Band minimum with Rashba spin–orbit coupling and a Zeeman term, in a rectangular lattice with plane group p2gg

A spin-½ particle in the infinite plane has H = p² + 0.6 p₁σy − 0.6 p₂σx + 0.1 σz + V, where p₁ and p₂ are the components of −i∇ along ∇x and across it (on the side of ∇y), and

V = −1.5 C₁ + 0.6 C₂
C₁ = cos x cos y
C₂ = sin x sin 2y

The coordinates are the phases bᵢ·r of the cell's reciprocal basis, so ∇² = ∂x² + 0.75∂y², with energies in units of ħ²b₁²/2m. Reciprocal vectors G = (h, j) have integer entries, and |G|² = h² + 0.75j². Bound its least energy E₁ over all Bloch vectors.

Bounds are rounded outwards (lower ones down, upper ones up), and squared distances are rounded up. Percentages come from the printed numbers.

Term by term V ≥ −(1.5×1 + 0.6×1) = −2.1, and subdividing the cell proves V ≥ v = −1.51. First bound E₀, the least energy of p² + V, whose eigenfunction is positive and so fully symmetric.

function | t = p² | mean square
f₁ = 1 | 0 | 1
f₂ = cos x cos y | 1.75 | 1/4
f₃ = cos 2y | 3 | 1/2
f₄ = cos 2x | 4 | 1/2
f₅ = sin x sin 2y | 4 | 1/4
f₆ = sin 2x sin y | 4.75 | 1/4
f₇ = cos 2x cos 2y | 7 | 1/4
f₈ = sin 2x sin 3y | 10.75 | 1/4

C₁f₁ = f₂
C₂f₁ = f₅
Vf₁ = −1.5 f₂ + 0.6 f₅
C₁f₂ = (1/4) f₁ + (1/4) f₃ + (1/4) f₄ + (1/4) f₇
C₂f₂ = (1/4) f₆ + (1/4) f₈
Vf₂ = −0.375 f₁ − 0.375 f₃ − 0.375 f₄ + 0.15 f₆ − 0.375 f₇ + 0.15 f₈

Orthogonal to f₁ and f₂, p² + V ≥ t + v ≥ 3 − 1.51 = 1.49. So E = −0.344 is a lower bound if the Schur complement of p² + V − E on f₁ and f₂ is nonnegative. Each other function lowers that by at most the product of its couplings over t + v − E, which leaves [[a, b], [b, c]], with
a = 0.344 − 0.09/2.834 ≥ 0.3122
c = 0.5235 − 0.0703125/1.834 − 0.0703125/2.834 − 0.005625/3.584 − (9/256)/5.834 − 0.005625/9.584 ≥ 0.4521
b = −0.375
As a > 0 and ac ≥ b², E₀ ≥ −0.344. From above, f₁ + u f₂ has energy (−0.75 u + 0.4375 u²)/(1 + 0.25 u²), and u = 0.74 gives E₀ ≤ −0.277. More functions give −0.3182 ≤ E₀ ≤ −0.3181.

Without V the least energy is min [p² − √(0.36 p² + 0.01)] = −53/450, so E₁ ≥ −1.628. Multiplying the minimizing spinor plane wave by that eigenfunction gives E₁ ≤ E₀ − 53/450 ≤ −0.435. Completing squares, H = (p₁ + 0.3σy)² + (p₂ − 0.3σx)² − 0.18 + 0.1σz + V. A gauge field, even a matrix one, can't bring the kinetic energy below that of the spinor's modulus, so this diamagnetic inequality gives E₁ ≥ E₀ − 0.18 − 0.1 ≥ −0.599. Or give a share s of p² to the spin terms and the rest to V, and add the two parts' least energies. These rows include the best of s = 0.1, 0.2, …, 0.9:

s | spin part ≥ | lattice part ≥ | E₁ ≥
0.2 | −0.456 | −0.384 | −0.840
0.4 | −0.237 | −0.478 | −0.715
0.6 | −0.167 | −0.621 | −0.788

V's symmetries, with the spin turned to match and time reversed for each reflection, leave 1/4 of the zone, a quadrilateral with corners Γ = (0, 0), Y = (0, 1/2), X = (1/2, 0) and S = (1/2, 1/2). Keep 142 spinor waves, and use H ≥ p² − 0.6 |p| − 1.61 on the rest, with |p| ≥ |G| − max |k|, in a Schur complement at energy 0.5, to get a lower matrix. Cut the domain into cells, and let μ be the lower matrix's least eigenvalue at k, which is at most the lowest band there. For any point c, μ − |k − c|² is concave in k, so its least value at the corners bounds the whole cell. With rounded entries, eight triangles give E₁ ≥ −0.500:

corners | μ there | c | squared distance to c | least difference
Γ, (0, 1/4), (1/8, 1/8) | −0.471, −0.477, −0.475 | (0.02, 0.14) | 0.016, 0.010, 0.012 | −0.487
Γ, (1/4, 0), (1/4, 1/4) | −0.471, −0.476, −0.470 | (0.14, 0.11) | 0.029, 0.022, 0.027 | −0.500
(0, 1/4), Y, (1/4, 1/4) | −0.477, −0.461, −0.470 | (0.11, 0.33) | 0.017, 0.034, 0.025 | −0.495
(1/8, 1/8), (0, 1/4), (1/4, 1/4) | −0.475, −0.477, −0.470 | (0.11, 0.25) | 0.012, 0.013, 0.020 | −0.490
(1/4, 0), X, (1/4, 1/4) | −0.476, −0.451, −0.470 | (0.33, 0.11) | 0.016, 0.038, 0.022 | −0.492
(1/4, 1/4), Y, (1/4, 1/2) | −0.470, −0.461, −0.444 | (0.14, 0.36) | 0.022, 0.035, 0.027 | −0.496
(1/4, 1/4), (1/4, 1/2), S | −0.470, −0.444, −0.419 | (0.32, 0.32) | 0.009, 0.030, 0.057 | −0.479
(1/4, 1/4), X, S | −0.470, −0.451, −0.419 | (0.4, 0.21) | 0.024, 0.044, 0.074 | −0.495

Ritz's value at about (0, 0.273), found by the bisection below, gives E₁ ≤ −0.476310. The slack is the distance to the best upper bound, as a share of E₀ − E₁ ≈ 0.158. Now bisect the worst cell repeatedly, each half keeping its parent's bound if that is better. Here the corner values and distances aren't rounded.

method | E₁ ≥ | slack | time
diamagnetic | −0.599 | 78% | –
sharing, s = 0.4 | −0.715 | 151% | –
two triangles | −0.556 | 50% | 79 ms
eight triangles | −0.498 | 14% | 0.3 s
30 triangles | −0.4792 | 1.8% | 1.0 s
120 triangles | −0.476327 | 0.011% | 4.0 s

So −0.476327 ≤ E₁ ≤ −0.476310. At Γ the band is at least −0.4702, so the minimum isn't there. The spin terms gain between 1.34 and 1.35 times what they do without V. At other couplings:

spin–orbit terms times | E₀ − E₁ | without V | a near-best k
0.5 | [0.111, 0.112] | 0.100 | (0, 0)
1 | [0.158, 0.159] | 0.118 | (0, 0.27)
1.5 | [0.303, 0.305] | 0.215 | (0.44, 0)